Seven quantum particles joined as a network of 15 bonds: bounds from springs

Seven distinguishable particles of mass 1, except that number 3 has mass 4, move in the two-dimensional continuum at zero total momentum. They are bonded along 14, 15, 16, 17, 24, 25, 26, 27, 34, 35, 36, 45, 47, 57, 67, and H = Σpᵢ²/2mᵢ + Σ_bonds v(r), with ħ = 1. Bound the ground-state energy E for v = −1/r and v = r.

Bounds are rounded outwards (lower ones down, upper ones up), and the constants in their formulas in the safe direction. Percentages come from the printed numbers.

If the kinetic energy is at least Σap², with each p conjugate to its bond, then E is at least the sum of the lowest levels e(a) of ap² + v. The naive split divides each particle's 1/2m equally among its bonds. Any springs kr²/2 on the bonds give a split that wastes nothing: if their ground state has ⟨r²⟩ = D on a bond, then a = kD²/2 and p = Σₗ⟨rₗ·r⟩pₗ/⟨r²⟩ (optimized Hall–Post). In the tables D, a and e are rounded down in turn, and sums count each bond of a row. For k = 1 the normal modes' z = ω² solve (z − 4)²(z − 6)²(4z² − 31z + 30) = 0, and are 1.13, 4, 4, 6, 6, 6.62, so Σω = ΣD ≈ 12.5.
bonds | naive a | D | a
14, 15, 24, 25 | 1/8 + 1/10 = 9/40 | 0.872470 | 0.380601
16, 26 | 1/8 + 1/8 = 1/4 | 0.918346 | 0.421679
17, 27 | 1/8 + 1/10 = 9/40 | 0.862372 | 0.371842
34, 35 | 1/24 + 1/10 = 17/120 | 0.698850 | 0.244195
36 | 1/24 + 1/8 = 1/6 | 0.744725 | 0.277307
45 | 1/10 + 1/10 = 1/5 | 0.816496 | 0.333332
47, 57 | 1/10 + 1/10 = 1/5 | 0.826594 | 0.341628
67 | 1/8 + 1/10 = 9/40 | 0.872470 | 0.380601

For v = −1/r, scaling gives e(a) = −1/a. The best springs obey k ∝ 1/D^(3/2), solved by iteration (0.06 s) and rounded.
bond | naive e | e at k = 1 | tuned k | D | a | e
14 (×4) | −4.445 | −2.628 | 0.56 | 1.1349 | 0.3606 | −2.774
16 (×2) | −4.000 | −2.372 | 0.49 | 1.2421 | 0.3779 | −2.647
17 (×2) | −4.445 | −2.690 | 0.54 | 1.1601 | 0.3633 | −2.753
34 (×2) | −7.059 | −4.096 | 1 | 0.7695 | 0.2960 | −3.379
36 | −6.000 | −3.607 | 0.81 | 0.8847 | 0.3169 | −3.156
45 | −5.000 | −3.001 | 0.69 | 0.9841 | 0.3341 | −2.994
47 (×2) | −5.000 | −2.928 | 0.63 | 1.0461 | 0.3447 | −2.902
67 | −4.445 | −2.628 | 0.54 | 1.1559 | 0.3607 | −2.773
Summing over bonds gives E ≥ −74.233 (naive), −43.920 (k = 1) and −43.381 (tuned k). Parabolas α + 4.81 kr²/2 that touch v lie above it, so envelope theory gives Σα + Σω ≤ −32.529 + 9.890 × √4.81, and E ≤ −10.838. A Gaussian with variances sD has ⟨H⟩ ≤ 2.4725/s − 18.351/√s, so E ≤ −34.050 at s = 0.0726. Write it as exp(−ρ²/4s). Any function of this hyperradius ρ sees at most −0.82417∇² − 59.497/ρ in 12 dimensions, the operator that reproduces those terms, so E ≤ −35.496.
Thus −43.381 ≤ E ≤ −35.496. Relative to the best upper bound, the three splits fall short by 109%, 24% and 22%, and the envelope misses by 69%. Tuning the springs closes 6% of the gap left at k = 1.

For v = r, scaling gives e(a) ≥ 1.73721 a^(1/3). The best springs obey k ∝ 1/√D, solved by iteration (0.05 s) and rounded.
bond | naive e | e at k = 1 | tuned k | D | a | e
14 (×4) | 1.056 | 1.25895 | 0.88 | 0.924478 | 0.376050 | 1.25391
16 (×2) | 1.094 | 1.30270 | 0.85 | 0.982699 | 0.410421 | 1.29100
17 (×2) | 1.056 | 1.24921 | 0.88 | 0.918619 | 0.371298 | 1.24860
34 (×2) | 0.905 | 1.08583 | 1 | 0.714166 | 0.255016 | 1.10164
36 | 0.956 | 1.13285 | 0.96 | 0.772157 | 0.286188 | 1.14481
45 | 1.015 | 1.20451 | 0.92 | 0.852028 | 0.333937 | 1.20524
47 (×2) | 1.015 | 1.21442 | 0.91 | 0.869049 | 0.343637 | 1.21679
67 | 1.056 | 1.25895 | 0.88 | 0.927180 | 0.378251 | 1.25635
Summing over bonds gives E ≥ 15.391 (naive), 18.33643 (k = 1) and 18.33810 (tuned k). Parabolas α + 1.25 kr²/2 that touch v lie above it, so envelope theory gives Σα + Σω ≤ 6.654 + 11.893 × √1.25, and E ≤ 19.951. A Gaussian with variances sD has ⟨H⟩ ≤ 2.9732/s + 17.628 √s, so E ≤ 18.407 at s = 0.485. Functions of its hyperradius see at most −0.99107∇² + 5.1958 ρ in 12 dimensions, so E ≤ 18.391.
Thus 18.33810 ≤ E ≤ 18.391. Relative to the best upper bound, the three splits fall short by 16%, 0.30% and 0.29%, and the envelope misses by 8.5%. Tuning the springs closes 3% of the gap left at k = 1.